Ising three-leg ladder, with J₁, J₂, J₃, J₄, J₅, J₆ and h

Each cell of an infinite three-leg ladder has spins a, b and c, each ±1. A prime marks a spin of the previous cell. The energy is the sum over cells of w = J₁(ab + bc) + J₂(aa′ + cc′) + J₃bb′ + J₄(ab′ + bc′) + J₅(ba′ + cb′) + J₆(aba′b′ + bcb′c′) − h(a + b + c). Bound the least energy per cell, E₀, over all sequences, for (J₁, J₂, J₃, J₄, J₅, J₆, h) = (4, 4, 3, −2, 2, 1, 10), (3, 1, 1, 1, −1, 1, 4) and (−1, 2, 2, 1, 2, 1, 3).

A sequence is a walk v → v′ on 8 states, the last cell, and w(x) is the cost of appending x. For any function u, u(v′) − u(v) telescopes, so E₀ ≥ min [w + u(v′) − u(v)] over all steps. Any cycle's mean cost is an upper bound, and the best u reaches the minimum mean cycle.

For (4, 4, 3, −2, 2, 1, 10), no step is cheaper than appending +++ to −−−, so E₀ ≥ 8 − 8 − 3 + 4 − 4 + 2 − 30 = −31. Howard's policy iteration chooses one step p from each state, at first the cheapest. It keeps the best cycle, reroutes the states that miss it, and solves u(v) = w − (cycle mean) + u(v′) along p. The next round takes the steps of least w + u(v′). The table gives each round's p, after rerouting, and its u.

v | w(+++) | w(++−) | w(+−+) | w(+−−) | w(−++) | w(−+−) | w(−−+) | w(−−−) | p₁ | u₁ | p₂ | u₂ | p₃ | u₃
+++ | −9 | −11 | −15 | 3 | −3 | −5 | 11 | 29 | +−+ | 0 | ++− | 34/3 | +−+ | 10
++− | −15 | 3 | −25 | 5 | −9 | 9 | 1 | 31 | +−+ | −10 | +−+ | 0 | +−+ | 0
+−+ | −19 | −9 | −5 | 17 | −17 | −7 | 9 | 31 | +++ | −2 | −++ | 8/3 | −++ | 8/3
+−− | −21 | 1 | −19 | 23 | −19 | 3 | −5 | 37 | +++ | −4 | −++ | 2/3 | −++ | 2/3
−++ | −23 | −25 | −17 | 1 | 3 | 1 | 21 | 39 | ++− | −18 | ++− | −8/3 | ++− | −8/3
−+− | −29 | −11 | −27 | 3 | −3 | 15 | 11 | 41 | +++ | −12 | +++ | 14/3 | +−+ | −2
−−+ | −29 | −19 | −11 | 11 | −15 | −5 | 23 | 45 | +++ | −12 | −++ | 14/3 | ++− | 10/3
−−− | −31 | −9 | −25 | 17 | −17 | 5 | 9 | 51 | +++ | −14 | −++ | 8/3 | +−+ | 0

Gaps are relative to the full range of the energy per cell, from the minimum to the maximum mean cycle, 220/3.
Round 1: repeating (+−+ +++) gives E₀ ≤ −17. A worst step, +−+ → −++, gives E₀ ≥ −17 − 18 + 2 = −33, a gap of 22%.
Round 2: repeating (+−+ −++ ++−) gives E₀ ≤ −67/3. The worst step, −+− → +−+, gives E₀ ≥ −27 + 8/3 − 14/3 = −29, a gap of 9.1%.
Round 3: repeating (+−+ −++ ++−) gives E₀ ≤ −67/3. Take u = u₃. Then no excess Δ = w + u(v′) − u(v) + 67/3 is negative:

v | u | Δ(+++) | Δ(++−) | Δ(+−+) | Δ(+−−) | Δ(−++) | Δ(−+−) | Δ(−−+) | Δ(−−−)
+++ | 10 | 40/3 | 4/3 | 0 | 16 | 20/3 | 16/3 | 80/3 | 124/3
++− | 0 | 52/3 | 76/3 | 0 | 28 | 32/3 | 88/3 | 80/3 | 160/3
+−+ | 8/3 | 32/3 | 32/3 | 52/3 | 112/3 | 0 | 32/3 | 32 | 152/3
+−− | 2/3 | 32/3 | 68/3 | 16/3 | 136/3 | 0 | 68/3 | 20 | 176/3
−++ | −8/3 | 12 | 0 | 32/3 | 80/3 | 76/3 | 24 | 148/3 | 64
−+− | −2 | 16/3 | 40/3 | 0 | 28 | 56/3 | 112/3 | 116/3 | 196/3
−−+ | 10/3 | 0 | 0 | 32/3 | 92/3 | 4/3 | 12 | 136/3 | 64
−−− | 0 | 4/3 | 40/3 | 0 | 40 | 8/3 | 76/3 | 104/3 | 220/3

Δ vanishes along −++ → ++− → +−+ → −++, which repeats (++− +−+ −++), so E₀ = (6J₄ − 2J₁ − 2J₂ − J₃ − 2J₅ − 2J₆ − 3h)/3 = −67/3. No other cycle ties. A cheapest fault, …(++− +−+ −++) ++− −++ (++− +−+ −++)…, pays 32/3 on ++− → −++. Now vary h ≥ 0 alone. As E₀ is concave, certificates at the crossings and limits (not shown) prove the whole table.

a ground state | E₀ | range
(+−+ −+−) | −17 | 0 ≤ h ≤ 14/3
(++− +−+ −++) | (−37 − 3h)/3 | 14/3 ≤ h ≤ 46/3
(+++ +−+) | 3 − 2h | 46/3 ≤ h ≤ 18
(+++) | 21 − 3h | h ≥ 18

For (3, 1, 1, 1, −1, 1, 4), no step is cheaper than appending +−+ to −++, so E₀ ≥ −6 − 1 − 2 − 4 = −13.

v | w(+++) | w(++−) | w(+−+) | w(+−−) | w(−++) | w(−+−) | w(−−+) | w(−−−) | p₁ | u₁ | p₂ | u₂
+++ | −1 | −1 | −11 | 5 | −5 | −5 | 1 | 17 | +−+ | 0 | +−+ | 8/3
++− | −7 | 1 | −9 | 7 | −11 | −3 | 3 | 19 | −++ | −4 | −++ | 0
+−+ | −7 | −7 | −5 | 3 | −3 | −3 | 7 | 15 | +++ | 2 | ++− | 10/3
+−− | −9 | −9 | −7 | 9 | −5 | −5 | 5 | 21 | +++ | 0 | ++− | 4/3
−++ | −3 | −3 | −13 | 3 | 1 | 1 | −1 | 15 | +−+ | −2 | +−+ | 2/3
−+− | −9 | −1 | −11 | 5 | −5 | 3 | 1 | 17 | +−+ | 0 | +−+ | 8/3
−−+ | −5 | −5 | −11 | −3 | −1 | −1 | 9 | 17 | +−+ | 0 | +−+ | 8/3
−−− | −7 | −7 | −13 | 3 | −3 | −3 | 7 | 23 | +−+ | −2 | +−+ | 2/3

Gaps are relative to the full range, 100/3.
Round 1: repeating (+−+ +++) gives E₀ ≤ −9. A worst step, +−+ → ++−, gives E₀ ≥ −7 − 4 − 2 = −13, a gap of 12%.
Round 2: repeating (−++ +−+ ++−) gives E₀ ≤ −31/3. Take u = u₂. Then no excess Δ = w + u(v′) − u(v) + 31/3 is negative:

v | u | Δ(+++) | Δ(++−) | Δ(+−+) | Δ(+−−) | Δ(−++) | Δ(−+−) | Δ(−−+) | Δ(−−−)
+++ | 8/3 | 28/3 | 20/3 | 0 | 14 | 10/3 | 16/3 | 34/3 | 76/3
++− | 0 | 6 | 34/3 | 14/3 | 56/3 | 0 | 10 | 16 | 30
+−+ | 10/3 | 8/3 | 0 | 16/3 | 34/3 | 14/3 | 20/3 | 50/3 | 68/3
+−− | 4/3 | 8/3 | 0 | 16/3 | 58/3 | 14/3 | 20/3 | 50/3 | 92/3
−++ | 2/3 | 28/3 | 20/3 | 0 | 14 | 34/3 | 40/3 | 34/3 | 76/3
−+− | 8/3 | 4/3 | 20/3 | 0 | 14 | 10/3 | 40/3 | 34/3 | 76/3
−−+ | 8/3 | 16/3 | 8/3 | 0 | 6 | 22/3 | 28/3 | 58/3 | 76/3
−−− | 2/3 | 16/3 | 8/3 | 0 | 14 | 22/3 | 28/3 | 58/3 | 100/3

Δ vanishes along +−+ → ++− → −++ → +−+, which repeats (++− −++ +−+), so E₀ = (6J₅ − 2J₁ − 2J₂ − J₃ − 2J₄ − 2J₆ − 3h)/3 = −31/3. No other cycle ties. A cheapest fault, …(++− −++ +−+) +++ +−+ (++− −++ +−+)…, pays 8/3 on +−+ → +++. Now vary h ≥ 0 alone.

a ground state | E₀ | range
(+−+ −+−) | −7 | 0 ≤ h ≤ 2/3
(++− −++ +−+) | (−19 − 3h)/3 | 2/3 ≤ h ≤ 16/3
(+++ +−+) | −1 − 2h | 16/3 ≤ h ≤ 12
(+++) | 11 − 3h | h ≥ 12

For (−1, 2, 2, 1, 2, 1, 3), no step is cheaper than appending +++ to −−−, so E₀ ≥ −2 − 4 − 2 − 2 − 4 + 2 − 9 = −21.

v | w(+++) | w(++−) | w(+−+) | w(+−−) | w(−++) | w(−+−) | w(−−+) | w(−−−) | p₁ | u₁ | p₂ | u₂ | p₃ | u₃
+++ | 3 | 1 | −1 | −3 | 3 | 1 | −1 | −3 | +−− | 0 | −−− | 0 | −−− | 0
++− | −5 | 5 | −1 | 1 | −5 | 5 | −1 | 1 | +++ | 4 | −−− | 4 | −−− | 4
+−+ | −11 | −1 | 1 | 3 | −3 | 7 | 1 | 3 | +++ | −2 | +++ | 1 | +++ | 1
+−− | −15 | −1 | −3 | 11 | −7 | 7 | −3 | 11 | +++ | −6 | +++ | −3 | +++ | −3
−++ | −7 | −9 | 1 | −1 | 5 | 3 | 5 | 3 | ++− | 4 | −−− | 6 | +++ | 5
−+− | −15 | −5 | 1 | 3 | −3 | 7 | 5 | 7 | +++ | −6 | +++ | −3 | +++ | −3
−−+ | −17 | −7 | −1 | 1 | −5 | 5 | 11 | 13 | +++ | −8 | +++ | −5 | +++ | −5
−−− | −21 | −7 | −5 | 9 | −9 | 5 | 7 | 21 | +++ | −12 | +++ | −9 | +++ | −9

Gaps are relative to the full range, 33.
Round 1: repeating (+−− +++) gives E₀ ≤ −9. A worst step, +++ → −−−, gives E₀ ≥ −3 − 12 = −15, a gap of 18%.
Round 2: repeating (−−− +++) gives E₀ ≤ −12. The worst step, −++ → +++, gives E₀ ≥ −7 − 6 = −13, a gap of 3.0%.
Round 3: repeating (−−− +++) gives E₀ ≤ −12. Take u = u₃. Then no excess Δ = w + u(v′) − u(v) + 12 is negative:

v | u | Δ(+++) | Δ(++−) | Δ(+−+) | Δ(+−−) | Δ(−++) | Δ(−+−) | Δ(−−+) | Δ(−−−)
+++ | 0 | 15 | 17 | 12 | 6 | 20 | 10 | 6 | 0
++− | 4 | 3 | 17 | 8 | 6 | 8 | 10 | 2 | 0
+−+ | 1 | 0 | 14 | 13 | 11 | 13 | 15 | 7 | 5
+−− | −3 | 0 | 18 | 13 | 23 | 13 | 19 | 7 | 17
−++ | 5 | 0 | 2 | 9 | 3 | 17 | 7 | 7 | 1
−+− | −3 | 0 | 14 | 17 | 15 | 17 | 19 | 15 | 13
−−+ | −5 | 0 | 14 | 17 | 15 | 17 | 19 | 23 | 21
−−− | −9 | 0 | 18 | 17 | 27 | 17 | 23 | 23 | 33

Δ vanishes along −−− → +++ → −−−, which repeats (+++ −−−), so E₀ = 2J₁ − 2J₂ − J₃ − 2J₄ − 2J₅ + 2J₆ = −12. No other cycle ties. A cheapest fault, …(+++ −−−) +++ +−− +++ −−− (+++ −−−)…, pays 6 on +++ → +−−. Now vary h ≥ 0 alone.

a ground state | E₀ | range
(+++ −−−) | −12 | 0 ≤ h ≤ 6
(+++ +−+) | −2h | 6 ≤ h ≤ 12
(+++) | 12 − 3h | h ≥ 12